A ground-state bootstrap for a spin-½ chain with ZIZ, XX and Z terms

Each site n ∈ ℤ has a spin ½, with Pauli matrices Xₙ, Yₙ, Zₙ, and

H = Σₙ [−ZₙZₙ₊₂ − 0.25 XₙXₙ₊₁ + 0.5 Zₙ].

Without a trial state, bound ⟨XₙXₙ₊₁⟩ and the energy per site, e, in every translation-invariant ground state.

Bounds are rounded outwards (lower ones down, upper ones up). Widths and percentages come from the printed bounds.

A ground state is stationary and no local operator A can lower its energy, so ⟨[H, A]⟩ = 0 and ⟨A†[H, A]⟩ ≥ 0. Here

[H, Xₙ] = 2i(0.5Yₙ − Zₙ₋₂Yₙ − YₙZₙ₊₂),
[H, Yₙ] = 2i(−0.5Xₙ − 0.25Xₙ₋₁Zₙ − 0.25ZₙXₙ₊₁ + Zₙ₋₂Xₙ + XₙZₙ₊₂),
[H, Zₙ] = 2i(0.25Xₙ₋₁Yₙ + 0.25YₙXₙ₊₁).

A semidefinite program over locally translation-invariant density matrices on four spins gives only ⟨XₙXₙ₊₁⟩ ≥ −1. Each line adds one equation, or the real part of one inequality, rescaled and with its strings translated to the origin. It was picked for its gain and brevity, from up to 12 violated ones tried at that step. Its value at the previous optimum and the program's new bound follow. Any last steps that gained almost nothing are left out.
- A = X₁ − 2iY₁ + 2Z₁X₂: ⟨6Z₁ + 10X₁X₂ + 2Y₁Y₂ − 4X₁X₃ + 36Z₁Z₃ − 4X₁X₂Z₃ − X₁Z₂X₃ − 4Z₁Y₂Y₃ − 4Y₁Y₂Z₄ − 4Z₁X₃X₄⟩ ≥ 8 (was −14.00), and now ⟨XₙXₙ₊₁⟩ ≥ −0.834.
- A = Z₁: ⟨X₁X₂⟩ ≥ 0 (was −0.83), and now ⟨XₙXₙ₊₁⟩ ≥ −0.001.

Starting afresh from ⟨XₙXₙ₊₁⟩ ≤ 1:
- A = Y₁X₂: ⟨Z₁ + 2X₁X₂ − 2Y₁Y₂ − 4X₁X₂Z₃ + X₁Z₂X₃ + 4Z₁Y₂Y₃ + 4Y₁Y₂Z₄ − 4Z₁X₃X₄⟩ = 0 (was 2.00), and now ⟨XₙXₙ₊₁⟩ ≤ 0.982.
- A = X₁ − iY₁ + 2X₂: ⟨Z₁ − X₁X₂ − 2Y₁Y₂ + 24Z₁Z₃ + 4X₁X₂Z₃ − X₁Z₂X₃ + 4Z₁Y₂Y₃ + 4Y₁Y₂Z₄ + 4Z₁X₃X₄⟩ ≥ 2 (was −1.19), and now ⟨XₙXₙ₊₁⟩ ≤ 0.973.

Starting afresh from e ≤ 1.032:
- A = 3Y₁Y₂ + Z₁Z₂: ⟨9Z₁ − 5X₁X₂ + 3X₁X₃ − 36Z₁Z₃⟩ ≤ 0 (was 39.10), and now e ≤ 0.208.
- A = X₁X₂ + Y₁Y₂ − Z₁Z₂: ⟨X₁X₂ − 4Z₁Z₂ + X₁X₃ + 8Z₁Z₃ − 4Z₁Z₄⟩ ≥ 0 (was −3.65), and now e ≤ 0.187.
- A = X₁ + 2iY₁ + iY₁Z₂: ⟨20Z₁ − 5X₁X₂ + 8Z₁Z₂ − 24Z₁Z₃ + 4Z₁Z₄ − 2X₁X₂Z₃ − 8Z₁Z₂Z₃ − 8Z₁Z₃Z₄⟩ ≤ 4 (was 14.59), and now e ≤ 0.154.

The state may be averaged over complex conjugation and over the Pauli strings that commute with H, which settles many equations. With the remaining ones that fit the window (for single strings A within it), and the inequalities of all A on k adjacent spins, the bounds are as follows. Widths are those of e, relative to the estimate |e| ≈ 1.50627 from the trial state below.

spins | k | equations | ⟨XₙXₙ₊₁⟩ | e | width / |e| | time
3 | 1 | 0 | −0.001 to 0.992 | −1.512 to 0.063 | 105% | 0.04 s
4 | 2 | 2 | 0.013 to 0.956 | −1.507 to −0.018 | 99% | 0.07 s
5 | 3 | 12 | 0.0495 to 0.236 | −1.507 to −0.478 | 68% | 0.7 s
6 | 3 | 56 | 0.050 to 0.173 | −1.507 to −0.484 | 68% | 9 s

A matrix-product state of bond dimension 16 has ⟨XₙXₙ₊₁⟩ = 0.05035 and proves e ≤ −1.50627. On six spins:

conditions | ⟨XₙXₙ₊₁⟩
equations only | −0.722 to 0.665
equations, k = 1 | −0.001 to 0.665
equations, k = 2 | 0.015 to 0.663
equations, k = 3 | 0.050 to 0.173
e ≤ −1.50627 only | 0.0492 to 0.0515
equations, k = 3, e ≤ −1.50627 | 0.05034 to 0.05038

The interval from commutators, of width 0.123, is 53 times wider than the one from the trial energy, of width 0.0023. Without a trial state, the best bounds are 0.050 ≤ ⟨XₙXₙ₊₁⟩ ≤ 0.173 and −1.507 ≤ e ≤ −0.484. They come from the first table's row for six spins. The programs' certificates are not printed.